H₂⁺ at a bond length of 1 in a spheroidal cavity: a short moment bootstrap, with its complete proof

An electron moves around two fixed nuclei on the z axis: A, of charge 1, at z = −0.5, and B, of charge 1, at z = 0.5. Its distances are a from A and b from B. A hard wall confines it to a + b ≤ 5. E is the ground-state energy. In atomic units, without the constant Coulomb energy between A and B,
  H = −∇²/2 + V, with V = −1/a − 1/b.
A large variational calculation gives a computed E, which guides the searches but is not used in the proofs. The task is to bound E from both sides without a basis set, by a proof that can be checked by hand.

Use the prolate spheroidal coordinates λ = a + b and μ = a − b, and let p = λ² − μ², so that 1 ≤ λ ≤ 5, −1 ≤ μ ≤ 1 and V = −4λ/p. The lowest state is unique and has no nodes, so it is a function of λ and μ that is even in μ. With Δ = ∇²,
  |∇λ|² = 4(λ² − 1)/p, |∇μ|² = 4(1 − μ²)/p, ∇λ·∇μ = 0, Δλ = 8λ/p, Δμ = −8μ/p.

Let ψ be the lowest state, ⟨X⟩ the mean of X with weight |ψ|², and g = ∇ ln ψ. For any function f, ⟨f(H − E)⟩ = 0, which after integrating by parts reads
  ⟨f|g|²/2 + f(V − E) − Δf/4⟩ = 0.
For any vector field Y, integrating by parts gives
  ⟨Y·g + div Y/2⟩ = 0,
where div(h∇v) = ∇h·∇v + hΔv. Here Y and ∇f must stay bounded near the charges, have no jumps, and grow at most like a power, so that no boundary term is left. The bootstrap keeps a few of these identities, forgets that they come from a wave function, and allows any probability distribution of the configuration and of g that satisfies them. The bound is the lowest energy of any allowed distribution. An identity that this distribution already satisfies can't improve it alone. One that it violates may not either, if other distributions tie with it. To prove a bound, add the identities with multipliers, so that f and Y become sums. Completing the square in g gives
  ⟨f(V − E) − Δf/4 + div Y/2 − |Y|²/(2f)⟩ ≤ 0, provided that f ≥ 0.
So if the function in these brackets is nowhere negative with E₀ in place of E, then (E − E₀)⟨f⟩ ≥ 0, and E ≥ E₀. “Proved” means that this was verified rigorously for all configurations by Bernstein subdivision. Proved bounds are rounded outwards. Limits are for ε → 0⁺, and a vanishing probability can still add to a mean that is large there. The distributions are rounded, so they meet even the kept identities only to within about 3% of their terms.

Each round scans a list of 15 simple identities for single additions, taking each f with its matching Y. It also looks for groups, by adding all the identities up to some degree and, if they gain, dropping the least useful in turn. It sets aside additions that gain too little, are numerically doubtful, or would make more than 8 identities in all. Of the rest it keeps the one with the largest estimate of ln(old gap/new gap)/(n + 1), even if another has a better bound. Here n is the number of identities added, and the gap is to the computed E. Any other additions shown are picked afterwards, and only if their bounds are worse and don't nearly tie. The tests on the distributions also come afterwards, and play no part in the choice.

Start with (1) and (2):
  (1) f = 1: ⟨|g|²⟩/2 − 4⟨λ/p⟩ − E = 0.
  (2) Y = ∇λ: ⟨∇λ·g⟩ + 4⟨λ/p⟩ = 0.
With f = 1 and Y = ∇λ, E ≥ −2 is proved.
The allowed distribution with the lowest energy is about this one (computed), which no wave function has:
  probability 1 at λ = 3, μ = 1 (on the axis, 1.0 from B), with g = −∇λ
  probability 1.3ε at λ = 1 + ε, μ = 1 (at B), with g = −∇λ

Round 1. Some of the candidate identities, tested on this distribution with E = −2:
  (3) Y = λμ∇μ: ⟨λμ∇μ·g⟩ + 2⟨λ/p⟩ − 6⟨λμ²/p⟩ = 0.
    Here the left side is 0 + 2.05 − 6.15 ≈ −4.10.
  (4) Y = μ²∇λ: ⟨μ²∇λ·g⟩ + 4⟨λμ²/p⟩ = 0.
    Here the left side is −4.00 + 4.10 ≈ 0.10.
  (5) Y = μ∇μ: ⟨μ∇μ·g⟩ + 2⟨1/p⟩ − 6⟨μ²/p⟩ = 0.
    Here the left side is 0 + 1.55 − 4.65 ≈ −3.10.
  (6) Y = λ²∇λ: ⟨λ²∇λ·g⟩ + 8⟨λ³/p⟩ − 4⟨λ/p⟩ = 0.
    Here the left side is −36.0 + 32.2 − 4.1 ≈ −7.9.
Adding identities to those kept so far would give (computed):
  (3): E ≥ −1.56
  (4): no gain (meaning under about 1% of what is left to gain)
  (5): E ≥ −1.49
  (6): no gain
Keep (5). The optimum is near f = 1 and Y = 0.795∇λ − 0.254μ∇μ.
The search goes on, and adds identities in one more round. A short proof is then sought for each round in turn, from the last back, and this is the latest round that gives one. The best bound proved along the way, by Bernstein subdivision, is E ≥ −1.462, with f = 1 and Y = (0.732 + 0.043λ − 0.006λ²)∇λ − 0.25μ∇μ.

For a short proof, settle for E₀ = −1.5. Try larger and larger scales for the multipliers, rounding them to whole numbers one at a time and optimizing the rest again. The shortest proof found has f = 24 and Y = 19∇λ − 6μ∇μ. Then
  Δf = 0
  div Y = −8(3 − 19λ − 9μ²)/p
  |Y|² = 1444(λ² − 1)/p + 144μ²(1 − μ²)/p
  U = f(V − E₀) − Δf/4 + div Y/2 = −4(3 + 5λ − 9p − 9μ²)/p
No term of f is negative, so it remains to show that 2fU ≥ |Y|². Multiply by D = λ² − μ², which is positive:
  2DU = −24 − 40λ + 72λ²
  D|Y|² = −1444 + 1444λ² + 144μ² − 144μ⁴
  N = D(2fU − |Y|²) = 868 − 960λ + 284λ² − 144μ² + 144μ⁴
N/(Df²) is lowest near λ = 1.7, μ = 0.69, so try simple squares, including some that are small there, along with factors that can't be negative in any configuration, and choose among them by linear programming:
  N = 27(5 − 3λ)² + 38(2 − λ)² + 36(1 − 2μ²)² + 5 + 2λ + 3λ²
In the final forms, every term is a product of squares and of factors that are nonnegative in the allowed ranges, so N ≥ 0 everywhere, and E ≥ −1.5.

For an upper bound, try ψ = P, with P equal to (5 − λ) times a polynomial. With the parameters optimized (computed), a constant polynomial gives −1.055. Add up to three more terms, one at a time, for as long as each closes at least 5% of the gap to the computed E and leaves the working short.
For the first of them, seven candidates are tried. The best, and a few of those that do clearly worse, would give:
  λμ²: −1.075
  λ²μ²: −1.104
  λ³: −1.204
  λ: −1.330
Keep λ.
The other six are tried for the next term, and are listed in the same way:
  μ⁴: −1.334
  λ³: −1.379
  λμ²: −1.332
  λ²: −1.384
  λ²μ²: −1.334
Keep λ².
The other five are tried for the next term, and are listed in the same way:
  λμ²: −1.386
  λ³: −1.387
  μ²: −1.389
  μ⁴: −1.388
Keep μ².

Take S = 0 and P = (24 − 9λ + λ² + μ²)(5 − λ). By the variational principle E ≤ ⟨WP² + |∇P|²/2⟩/⟨P²⟩, where ⟨X⟩ is now the mean of X over the allowed region. Here
  W = V + ΔS/2 − |∇S|²/2 = −4λ/p
  P² = 14400 − 16560λ + 8121λ² + 1200μ² − 2172λ³ − 930λμ² + 334λ⁴ + 278λ²μ² + 25μ⁴ − 28λ⁵ − 38λ³μ² − 10λμ⁴ + λ⁶ + 2λ⁴μ² + λ²μ⁴
  |∇P|²/2 = −2(4761 − 3864λ − 3563λ² + 38μ² + 3696λ³ − 16λμ² − 1189λ⁴ − 136λ²μ² + 101μ⁴ + 168λ⁵ + 56λ³μ² − 40λμ⁴ − 9λ⁶ − 6λ⁴μ² + 3λ²μ⁴)/p
The volume element is proportional to λ² − μ², with μ from 0 to 1 and λ from 1 to 5. Every integrand is then a polynomial.
With the exact means, ⟨P²⟩ ≈ 174.62 and ⟨WP² + |∇P|²/2⟩ ≈ −242.44, which proves E ≤ −1.388.

Together, −1.5 ≤ E ≤ −1.388, a window of 0.112.